8 to 50 fermions held together by a power-law potential

N identical fermions move in the three-dimensional continuum at zero total momentum, with H = Σpᵢ²/2m + Σv(rᵢⱼ) over all pairs and v(r) = r⁴. Units are ħ = m = 1. They have four spin states. Bound the bottom E of the spectrum when these hold 2 + 2 + 2 + 2, 4 + 4 + 2 + 1, 7 + 4 + 4 + 1 or 20 + 20 + 8 + 2 particles.

Bounds are rounded outwards (lower ones down, upper ones up), with each boson energy in the summary rounded up. Gaps come from the printed numbers.

Pairs. At zero total momentum H is the sum over pairs of ap² + v with a = 2/N (Hall–Post), so an even pair is above that operator's lowest even level, and an odd pair above its lowest odd one. Even pairs outnumber odd ones by at most Σ(column − row) over the Young diagram whose columns are the spin populations.
Stars. H is also half the sum, over each choice of a central particle, of the others moving independently around it in ap² + v with a = 1/(N − 1) (Lévy-Leblond). They must fill its levels by Pauli's rule. Let Fₙ be the sum of the lowest n states; labels such as 1p count the levels within a partial wave. A spin state with n particles then contributes [(N − n)Fₙ + nFₙ₋₁]/2.
Upper bounds come from determinants of oscillator orbitals, the lowest being exp(−r²/2s), filled in the order x, y, z, xx, xy, xz, yy, …. With Q quanta, their internal kinetic energy is (Q + (3/2)(N − 1))/2s, and their potential energy is a sum of Talmi integrals Iₖ, the means of v in the densities r²ᵏ exp(−r²/2s). As v is convex in r², any tangent α + λr² lies below it, and that solvable problem bounds E from the same side (envelope theory).

N = 2 + 2 + 2 + 2. At a = 1/4 the even and odd levels are at least 1.507 and 2.820. The diagram gives 8, so at least 10 of the 28 pairs are odd, and E ≥ 18 × 1.507 + 10 × 2.820 ≥ 55.32. At a = 1/7 the lowest states are at or above 1.038 (1s) and 1.942 (1p ×3), so E ≥ 12 F₂ + 4 F₁ = 12 × 2.980 + 4 × 1.038 ≥ 39.91. The determinant has Q = 4 and ⟨H⟩ = 7.25/s + (33/2)I₀ + 7I₁ + (9/2)I₂. At s = 0.167, I₀, I₁, … ≈ 0.41833, 0.97611, 1.7570, so ⟨H⟩ ≈ 43.413 + 21.642 and E ≤ 65.06. The tangent at r = 0.9 has α ≈ −0.6561 and λ ≈ 1.620, so E ≥ 28α + 14.5√(16λ) ≥ 55.45.

N = 4 + 4 + 2 + 1. At a = 2/11 the even and odd levels are at least 1.219 and 2.281. The diagram gives −2, so on average at least 28.5 of the 55 pairs are odd, and E ≥ 26.5 × 1.219 + 28.5 × 2.281 ≥ 97.3. At a = 1/10 the lowest states are at or above 0.818 (1s) and 1.531 (1p ×3), so E ≥ 7 F₄ + 4 F₃ + 4.5 F₂ + 6 F₁ = 7 × 5.411 + 4 × 3.880 + 4.5 × 2.349 + 6 × 0.818 ≥ 68.8. The determinant has Q = 7 and ⟨H⟩ = 11/s + (91/4)I₀ + 26I₁ + (25/4)I₂. At s = 0.15, I₀, I₁, … ≈ 0.3375, 0.7875, 1.417, so ⟨H⟩ ≈ 73.33 + 37.01 and E ≤ 110.4. The tangent at r = 0.872 has α ≈ −0.5782 and λ ≈ 1.521, so E ≥ 55α + 22√(22λ) ≥ 95.4.

N = 7 + 4 + 4 + 1. At a = 1/8 the even and odd levels are at least 0.949 and 1.777. The diagram gives −18, so at least 69 of the 120 pairs are odd, and E ≥ 51 × 0.949 + 69 × 1.777 ≥ 171.0. At a = 1/15 the lowest states are at or above 0.624 (1s), 1.168 (1p ×3) and 1.782 (1d ×5), so E ≥ 4.5 F₇ + 3.5 F₆ + 12 F₄ + 4 F₃ + 7.5 F₁ = 4.5 × 9.474 + 3.5 × 7.692 + 12 × 4.128 + 4 × 2.960 + 7.5 × 0.624 ≥ 135.6. The determinant has Q = 15 and ⟨H⟩ = 18.75/s + (77/2)I₀ + (233/4)I₁ + 8I₂ + (61/4)I₃. At s = 0.127, I₀, I₁, … ≈ 0.2419, 0.5645, 1.016, 1.597, so ⟨H⟩ ≈ 147.64 + 74.68 and E ≤ 222.4. The tangent at r = 0.854 has α ≈ −0.53190 and λ ≈ 1.4586, so E ≥ 120α + 37.5√(32λ) ≥ 192.3.

N = 20 + 20 + 8 + 2. At a = 1/25 the even and odd levels are at least 0.4444 and 0.8314. The diagram gives −367, so at least 796 of the 1225 pairs are odd, and E ≥ 429 × 0.4444 + 796 × 0.8314 ≥ 852. At a = 1/49 the lowest states are at or above 0.2837 (1s), 0.5308 (1p ×3), 0.8097 (1d ×5), 0.8696 (2s), 1.1144 (1f ×7) and 1.1973 (2p ×3), so E ≥ 30 F₂₀ + 20 F₁₉ + 21 F₈ + 4 F₇ + 24 F₂ + F₁ = 30 × 18.1869 + 20 × 16.9896 + 21 × 5.1149 + 4 × 4.3052 + 24 × 0.8145 + 1 × 0.2837 ≥ 1029. The determinant has Q = 102 and ⟨H⟩ ≈ 87.75/s + 95729 s². At s = 0.0771, ⟨H⟩ ≈ 1138.1 + 569.1 and E ≤ 1708. The tangent at r = 0.797 has α ≈ −0.4035 and λ ≈ 1.270, so E ≥ 1225α + 175.5√(100λ) ≥ 1483.

Summary. The first bound puts every pair in the even level. The gap is between the best lower bound and the upper one, relative to the trial state's kinetic energy.
N | no Pauli rule | parity | stars | envelope | upper bound | gap
2 + 2 + 2 + 2 | 42.19 | 55.32 | 39.91 | 55.45 | 65.06 | 22% (envelope)
4 + 4 + 2 + 1 | 67.0 | 97.3 | 68.8 | 95.4 | 110.4 | 18% (parity)
7 + 4 + 4 + 1 | 113.8 | 171.0 | 135.6 | 192.3 | 222.4 | 20% (envelope)
20 + 20 + 8 + 2 | 544 | 852 | 1029 | 1483 | 1708 | 20% (envelope)
Subtracting the energy of a Gaussian state of as many bosons proves that antisymmetry costs at least 55.45 − 42.76 = 12.69 for N = 8, 97.3 − 68.0 = 29.3 for N = 11, 192.3 − 115.5 = 76.8 for N = 16 and 1483 − 552 = 931 for N = 50.